Forces and potentials from energy bounds for ¹A′ and ³A′ in BeLiH⁶⁺ (isosceles triangle with apex angle 120°, R = 1 bohr)

Two electrons move in the continuum around fixed nuclei: Be and H are each a distance R from Li, at an angle of 120°, where R = 1. In atomic units Ĥ = h₁ + h₂ + 1/r₁₂, with h = −∇²/2 − 4/r_Be − 3/r_Li − 1/r_H. Energies omit the nuclear repulsion, 3/1 + 12/1 + 4/1.732 ≈ 17.309. The point group is Cs, with Be at (0.57, 0, 0), Li at (−0.41, −0.19, 0) and H at (−1.06, 0.57, 0). In each of the sectors ¹A′ (totally symmetric) and ³A′, the levels are E₀ ≤ E₁ ≤ …, with each multiplet counted once. What does an enclosure of E₀ prove about the exact state?

Bounds are rounded outwards (lower ones and ρ down, upper ones up), and the factor 2λ + 2c − s is rounded up. Relative widths come from the printed numbers.

Certified lower bounds on the levels of h include −11.783 (1a′), −9.000 (2a′), −5.357 (3a′) and −4.463 (4a′). Their sums bound the levels of Ĥ, as the repulsion is positive. Bazley's projection, 1/r₁₂ ≥ (Q r₁₂ Q)⁻¹ with Q spanned by the pairs of 20 orbitals, restores part of it:

sector | some low configurations without repulsion | Bazley's E₀ ≥ | Bazley's E₁ ≥
¹A′ | (1a′)² −23.566, 1a′ 2a′ −20.783, (2a′)² −18.000 | −21.667 | −19.344
³A′ | 1a′ 2a′ −20.783, 1a′ 3a′ −17.140, 1a′ 4a′ −16.246 | −19.803 | −16.251

A normalized ψ of K correlated Gaussians has λ = ⟨Ĥ⟩ and r = (Ĥ − λ)ψ. Even with half its kinetic energy, h is certified to stay above −22. So with T the electrons' kinetic energy and any s > 0, Ĥ + c ≥ (T + s)/2 for c = 44 + s/2. Given ρ ≤ E₁ and μ ≥ ⟨r|(Ĥ + c)⁻¹|r⟩, the weighted Temple inequality bounds λ − E₀ by ε = μ(ρ + c)/(ρ − λ). Where Bazley's bound on E₀ is closer, ε is the distance to that. The part χ of ψ orthogonal to the exact state lies above ρ and has ⟨χ|Ĥ − E₀|χ⟩ ≤ ε, so ‖χ‖² ≤ b = ε/(ρ − λ) and ⟨χ|T|χ⟩ ≤ τ = 2ε + (2λ + 2c − s)b. By hydrogen's inequality ⟨χ|1/r|χ⟩ ≤ ‖χ‖‖∇χ‖, its 1/r₁₂ is at most √(bτ), and its Σ1/r over both electrons twice that. For an operator A ≥ 0, √⟨A⟩ obeys the triangle inequality, so the exact mean lies between the two values (√⟨ψ|A|ψ⟩ ± √⟨χ|A|χ⟩)², once the larger is divided by 1 − b. Each step is rounded outwards, with μ covering the rounding of λ, and each ± has one more unit in its last digit for the rounding of the root before it.

¹A′ has ρ = −19.344, s = 10 and c = 49. Some smaller bases give:

K | λ | μ | ε | b | τ | √(T in ψ) ± √τ | exact T
32 | −21.5059 | 0.00645 | 0.0885 | 0.0410 | 2.03 | 3.52 ± 1.44 | [4, 26]
64 | −21.50840 | 0.000707 | 0.00969 | 0.00448 | 0.221 | 3.525 ± 0.472 | [9.3, 16.1]
128 | −21.508667 | 6.56×10⁻⁵ | 0.000899 | 0.000416 | 0.0206 | 3.525 ± 0.145 | [11.4, 13.5]

At K = 256 (50 s), λ = −21.508689 and μ = 9.75×10⁻⁶. Rounding up, ε = 0.000134, b = 0.000134/2.164689 = 6.20×10⁻⁵, τ = 2·0.000134 + 44.99·6.20×10⁻⁵ = 0.00306 and √(bτ) = 0.000436.

A | mean in ψ | its root ± √(bound in χ) | exact mean | relative width
T | 12.42238 | 3.5245 ± 0.0555 | [12.03, 12.82] | 6.4%
1/r₁₂ | 1.81658 | 1.3478 ± 0.0210 | [1.76, 1.88] | 6.6%
Σ1/r_Be | 6.41002 | 2.5318 ± 0.0297 | [6.26, 6.57] | 4.8%
Σ1/r_Li | 2.92362 | 1.7099 ± 0.0297 | [2.82, 3.03] | 7.2%
Σ1/r_H | 1.33670 | 1.1562 ± 0.0297 | [1.26, 1.41] | 11%

³A′ has ρ = −16.251, s = 10 and c = 49. Some smaller bases give:

K | λ | μ | ε | b | τ | √(T in ψ) ± √τ | exact T
32 | −19.7778 | 0.00505 | 0.0252 | 0.00715 | 0.397 | 3.719 ± 0.632 | [9.5, 19.1]
64 | −19.77988 | 0.000611 | 0.00568 | 0.00161 | 0.0894 | 3.719 ± 0.300 | [11.6, 16.2]
128 | −19.780116 | 6.68×10⁻⁵ | 0.000620 | 0.000176 | 0.00977 | 3.7187 ± 0.0990 | [13.1, 14.6]

At K = 256 (43 s), λ = −19.780138 and μ = 1.12×10⁻⁵. Rounding up, ε = 0.000104, b = 0.000104/3.529138 = 2.95×10⁻⁵, τ = 2·0.000104 + 48.44·2.95×10⁻⁵ = 0.00164 and √(bτ) = 0.000220.

A | mean in ψ | its root ± √(bound in χ) | exact mean | relative width
T | 13.82880 | 3.7187 ± 0.0406 | [13.52, 14.14] | 4.5%
1/r₁₂ | 0.97994 | 0.9899 ± 0.0150 | [0.950, 1.010] | 6.1%
Σ1/r_Be | 5.10981 | 2.2605 ± 0.0211 | [5.01, 5.21] | 3.9%
Σ1/r_Li | 4.18060 | 2.0447 ± 0.0211 | [4.09, 4.27] | 4.3%
Σ1/r_H | 1.60783 | 1.2680 ± 0.0211 | [1.55, 1.67] | 7.5%

The total energy E is E₀ ∈ [λ − ε, λ] plus the centres' own [17.3094, 17.3095]. The virial theorem gives the force on a uniform stretch, −R dE/dR = E + ⟨T⟩:

state | E | E + ⟨T⟩ | dE/dR | the frame tends to
¹A′ | [−4.1995, −4.1991] | [7.8305, 8.6209] | [−8.63, −7.83] | expand
³A′ | [−2.4709, −2.4706] | [11.0491, 11.6694] | [−11.67, −11.04] | expand

The exact means are ordered as follows.
T: ¹A′ < ³A′
1/r₁₂: ³A′ < ¹A′
Σ1/r_Be: ³A′ < ¹A′
Σ1/r_Li: ¹A′ < ³A′
Σ1/r_H: ¹A′ < ³A′